Lowest energy at 8 flux quanta per cell in a hexagonal lattice with plane group p31m

A spinless charge in the infinite plane has H = (−i∇ − A)² + V, with

V = 0.3 C₁ − 0.2 C₂ + 0.1 C₃
C₁ = cos x + cos y + cos(x − y)
C₂ = sin(2x − y) − sin(x − 2y) − sin(x + y)
C₃ = sin(3x − 2y) + sin(3x − y) − sin(2x − 3y) − sin(2x + y) − sin(x − 3y) − sin(x + 2y)

The coordinates are the phases bᵢ·r of the cell's reciprocal basis, so ∇² = ∂x² + ∂x∂y + ∂y², with energies in units of ħ²b₁²/2m. Reciprocal vectors G = (h, j) have integer entries, and |G|² = h² + hj + j². Lengths are in units of 1/b₁. The field B = curl A is uniform, and B times the cell's area is 2π × 8. Bound the bottom E₀ of the spectrum.

Bounds are rounded outwards (lower ones down, upper ones up) unless marked ≈, and the factors exp(−X/2) and √(1 − exp(−X)) below are rounded up. Percentages come from the printed numbers.

The cell's area is 4π²/√0.75, so B ≈ 1.1026578, and without V the Landau levels are (2n + 1)B. Term by term V ≥ −(0.3×3 + 0.2×3 + 0.1×6) = −2.1, and subdividing the cell proves V ≥ v = −0.876. Hence E₀ ≥ B + v ≥ 0.226. By the diamagnetic inequality, E₀ is also at least its value with no field, which plane waves put above −0.127. To mix the two, let K = (−i∇ − A)² ≥ B and write H = 0.9K + (0.1K + V). The bracket is at least the bottom of −0.1∇² + V, which plane waves put above −0.427. So E₀ ≥ 0.9B − 0.427 ≥ 0.565, better than either.

Let P project on the lowest Landau level. It turns a wave exp(iG·r) into exp(−X/2) times a unitary, with X = |G|²/2B. These are the waves of V and V²:

wave | G² | sum of coefficients' sizes ≤ | X | exp(−X/2) ≤
C₁ | 1 | 3 | 0.453 | 0.798
C₂ | 3 | 3 | 1.36 | 0.507
C₃ | 7 | 6 | 3.17 | 0.205
C₄ = cos(2x − y) + cos(x − 2y) + cos(x + y) | 3 | 3 | 1.36 | 0.507
C₅ = cos 2x + cos 2y + cos(2x − 2y) | 4 | 3 | 1.814 | 0.404
C₆ = cos(3x − 2y) + cos(3x − y) + cos(2x − 3y) + cos(2x + y) + cos(x − 3y) + cos(x + 2y) | 7 | 6 | 3.17 | 0.205
C₇ = cos 3x + cos 3y + cos(3x − 3y) | 9 | 3 | 4.081 | 0.130
C₈ = cos(4x − 2y) + cos(2x − 4y) + cos(2x + 2y) | 12 | 3 | 5.44 | 0.066
C₉ = sin(4x − 2y) − sin(2x − 4y) − sin(2x + 2y) | 12 | 3 | 5.44 | 0.066
C₁₀ = cos(4x − 3y) + cos(4x − y) + cos(3x − 4y) + cos(3x + y) + cos(x − 4y) + cos(x + 3y) | 13 | 6 | 5.89 | 0.053
C₁₁ = sin(4x − 3y) + sin(4x − y) − sin(3x − 4y) − sin(3x + y) − sin(x − 4y) − sin(x + 3y) | 13 | 6 | 5.89 | 0.053
C₁₂ = cos 4x + cos 4y + cos(4x − 4y) | 16 | 3 | 7.26 | 0.027
C₁₃ = cos(5x − 3y) + cos(5x − 2y) + cos(3x − 5y) + cos(3x + 2y) + cos(2x − 5y) + cos(2x + 3y) | 19 | 6 | 8.62 | 0.014
C₁₄ = cos(5x − 4y) + cos(5x − y) + cos(4x − 5y) + cos(4x + y) + cos(x − 5y) + cos(x + 4y) | 21 | 6 | 9.52 | 0.009
C₁₅ = cos 5x + cos 5y + cos(5x − 5y) | 25 | 3 | 11.3 | 0.004
C₁₆ = cos(6x − 3y) + cos(3x − 6y) + cos(3x + 3y) | 27 | 3 | 12.2 | 0.003
C₁₇ = cos(6x − 4y) + cos(6x − 2y) + cos(4x − 6y) + cos(4x + 2y) + cos(2x − 6y) + cos(2x + 4y) | 28 | 6 | 12.7 | 0.002

So ‖PVP‖ ≤ 0.9×0.798 + 0.6×0.507 + 0.6×0.205 = 1.1454. Each wave leaks out of the level with amplitude √(1 − exp(−X)), so the squared coupling to higher levels is at most (0.9×0.604 + 0.6×0.863 + 0.6×0.979)² ≤ 2.719. It's also at most ‖PV²P‖, and
V² = 0.225 + 0.06 C₁ + 0.06 C₂ − 0.03 C₃ + 0.04 C₄ + 0.085 C₅ + 0.01 C₆ + 0.04 C₇ − 0.03 C₈ + 0.06 C₉ − 0.02 C₁₀ + 0.03 C₁₁ − 0.03 C₁₂ + 0.02 C₁₃ + 0.01 C₁₄ + 0.01 C₁₅ − 0.01 C₁₆ − 0.005 C₁₇
makes that at most 0.225 + 0.18×0.798 + 0.18×0.507 + 0.18×0.205 + 0.12×0.507 + 0.255×0.404 + 0.06×0.205 + 0.12×0.13 + 0.09×0.066 + 0.18×0.066 + 0.12×0.053 + 0.18×0.053 + 0.09×0.027 + 0.12×0.014 + 0.06×0.009 + 0.03×0.004 + 0.03×0.003 + 0.03×0.002 ≤ 0.728. The two blocks of H are at least B − 1.1454 ≥ −0.0428 and 3B + v ≥ 2.4319. The 2×2 matrix with that diagonal and squared coupling 0.728 gives E₀ ≥ −0.309, which is no improvement. From above, the level's Gaussian state damps each wave by exp(−X). Centred at (2/3, 4/3)π, where C₁ ≈ −1.50, C₂ ≈ 0 and C₃ ≈ 0, it gives E₀ ≤ 0.817.

The unitaries for (1, 0) and (0, 1) commute up to exp(±2πi × 1/8), so they reduce to 8×8 clock and shift matrices, times phases exp(iθ₁) and exp(iθ₂). Now let P keep N levels. At each θ, Ritz's method gives an upper bound. Any E < (2N + 1)B + v is a lower one if no eigenvalue falls below it on subtracting [PV²P − (PVP)²]/[(2N + 1)B + v − E] (Schur). The best state's energy is stationary in θ, so a grid of half-spacing δ misses it by at most ½Σ|V(G)|(|h| + |j|)²δ² ≈ 8.10δ², an allowance that the lower bounds include.

N | (2N + 1)B + v | E₀ ≥ | E₀ ≤ | width/(B − E₀) | allowance for θ | time
1 | 2.43 | 0.657 | 0.702 | 11% | 0.00043 | 0.5 s
2 | 4.64 | 0.679 | 0.698 | 4.6% | 0.00043 | 0.6 s
4 | 9.05 | 0.6874 | 0.6900 | 0.63% | 4.8×10⁻⁵ | 1.3 s
8 | 17.87 | 0.68793 | 0.68805 | 0.029% | 4.8×10⁻⁵ | 4.9 s
14 | 31.10 | 0.687938 | 0.687986 | 0.012% | 4.8×10⁻⁵ | 8.7 s

So 0.687938 ≤ E₀ ≤ 0.687986, and the lattice lowers the energy by between 0.414671 and 0.414720. The lowest level's upper bound alone finds 97% of the proved 0.414671. At other fields:

flux quanta | B | E₀ | B − E₀
0 | 0 | [−0.127, −0.126] | [0.126, 0.127]
4 | 0.5513 | [0.216, 0.219] | [0.332, 0.336]
8 | 1.1026578 | [0.687938, 0.687986] | [0.414671, 0.414720]
16 | 2.2053 | [1.700, 1.702] | [0.503, 0.506]